Torsional levels of 1-bromo-2-methylpropane

Let φ be the Br–C–C–H dihedral angle of 1-bromo-2-methylpropane (SMILES CC(C)CBr). In cm⁻¹, on 2π-periodic functions,

H = −(d/dφ)F(d/dφ) + V, F = 0.704 − 0.013 cos φ − 0.081 cos 2φ + 0.023 cos 3φ,
V = 970 − 267 cos φ − 232 cos 2φ + 934 cos 3φ − 6 cos 4φ + 24 cos 5φ.

V was fitted to MP2/def2-TZVP energies along a relaxed scan (rms error 0.6 cm⁻¹), and F to the inverse reduced moment of inertia; the rounded numbers define H. Let E₀ < E₁ < … be the levels whose states are even in φ. Bound the ground level E₀ and the spacings above it, and find what they prove about the shape of 1-bromo-2-methylpropane. All claims are about this model, not about experiment.

Bounds, including derived ones, the tabulated min U and any figure marked "at least" or "at most", are rounded outwards (lower ones down, upper ones up). Percentages come from the printed numbers.

Between 0° and 180°, V peaks at 0° (1423.0) and 120° (2144.6). The well at 55° has V = 0.645 and V″ = 7821.01, so its harmonic quantum is √(2·0.701408·7821.01) = 104.745 and its harmonic ground level 53.018. The well at 180° has V = 41.000 and V″ = 9763.00, so its harmonic quantum is √(2·0.613000·9763.00) = 109.405 and its harmonic ground level 95.703.

For any S(φ), Barta's inequality with exp S gives E₀ ≥ min U, where U = V − (FS′)′ − FS′². A cosine series S makes U a polynomial in cos φ, whose minimum is checked by Sturm's theorem.

S = 16 cos φ − 7 cos 2φ gives U ≈ 801.7 − 92.4 cos φ − 145.3 cos 2φ + 758.9 cos 3φ + 64.8 cos 4φ + 33.1 cos 5φ − 6.5 cos 6φ + 1.1 cos 7φ, with the minima 13.6 at 54° and 14.0 at 180°.

S = −0.677 cos φ + 4.356 cos 2φ − 9.05 cos 3φ gives a U with the minima 50.86 at 52°, 50.89 at 64° and 51.09 at 164°.

S = 5.84 cos φ − 1.769 cos 2φ − 5.84 cos 3φ − 1.382 cos 4φ gives a U with the minima 51.743 at 50°, 51.751 at 60° and 51.747 at 180°.

cosines in S | best min U found | distance to the upper bound 52.648412, relative to the zero-point energy 52.0 | time
1 | 0.6 | 100% | 60 ms
2 | 13.5 | 75% | 80 ms
3 | 50.8 | 3.6% | 100 ms
4 | 51.74 | 1.7% | 200 ms
6 | 52.602 | 0.089% | 400 ms
8 | 52.636 | 0.024% | 700 ms
12 | 52.64820 | 0.00041% | 1.1 s

Excited levels need another argument. Keep cos mφ for m ≤ M. Within the omitted waves H ≥ 0.613m², and only the first 5 of them couple back, so a finite matrix bounds every level from below. That floor passes E₁ only from m ≈ √(95.52/0.613) = 12.5. The upper ends are Ritz values, and the results after this table use M = 48.

M | E₀ | E₁ | time
8 | [−220, 108] | [−207, 166] | 9 ms
16 | [−102, 56] | [−76, 102] | 10 ms
24 | [52.49, 52.69] | [86.6, 95.8] | 20 ms
32 | [52.64790, 52.64866] | [95.5109, 95.5173] | 30 ms
40 | [52.648411, 52.648412] | [95.515486, 95.515498] | 40 ms
48 | [52.648411, 52.648412] | [95.515493, 95.515494] | 50 ms

In this table Barta's bound with 4 cosines is passed at M = 24. The lowest harmonic level, 53.018, is too high by at least 0.36.

With E₁ in [95.515493, 95.515494], the spacing E₁ − E₀ is 42.867 to 42.868. The same truncation works in the other sector, where the bounds are subtracted before rounding. Among sin mφ, the lowest level is at most 5×10⁻⁹ above E₀. E₀ is about 1370.4 below the lowest peak, at 0°.

Which levels belong to the well at 180°? A Ritz vector's residual, over the certified distance to the neighbouring levels, bounds the error in any probability (Davis–Kahan), here by 8×10⁻⁵. The weights from 120° to 180°, with its symmetric images, are:

level | energy | weight
E₀ | [52.648411, 52.648412] | ≤ 0.001
E₁ | [95.515493, 95.515494] | ≥ 0.999

So E₁ is the first of these levels to lie mostly in that range, and it is below the well's rim, 2144.6. That conformer of 1-bromo-2-methylpropane is 42.867 to 42.868 cm⁻¹ above the ground level. Against the well at 55°, the minima alone would say 40.36, and the harmonic levels 42.69.

Gaps and ratios use the printed bounds unless stated. Intermediate decimals and uncertified values are each rounded from full precision, but the harmonic levels and the differences between wells use the printed ones.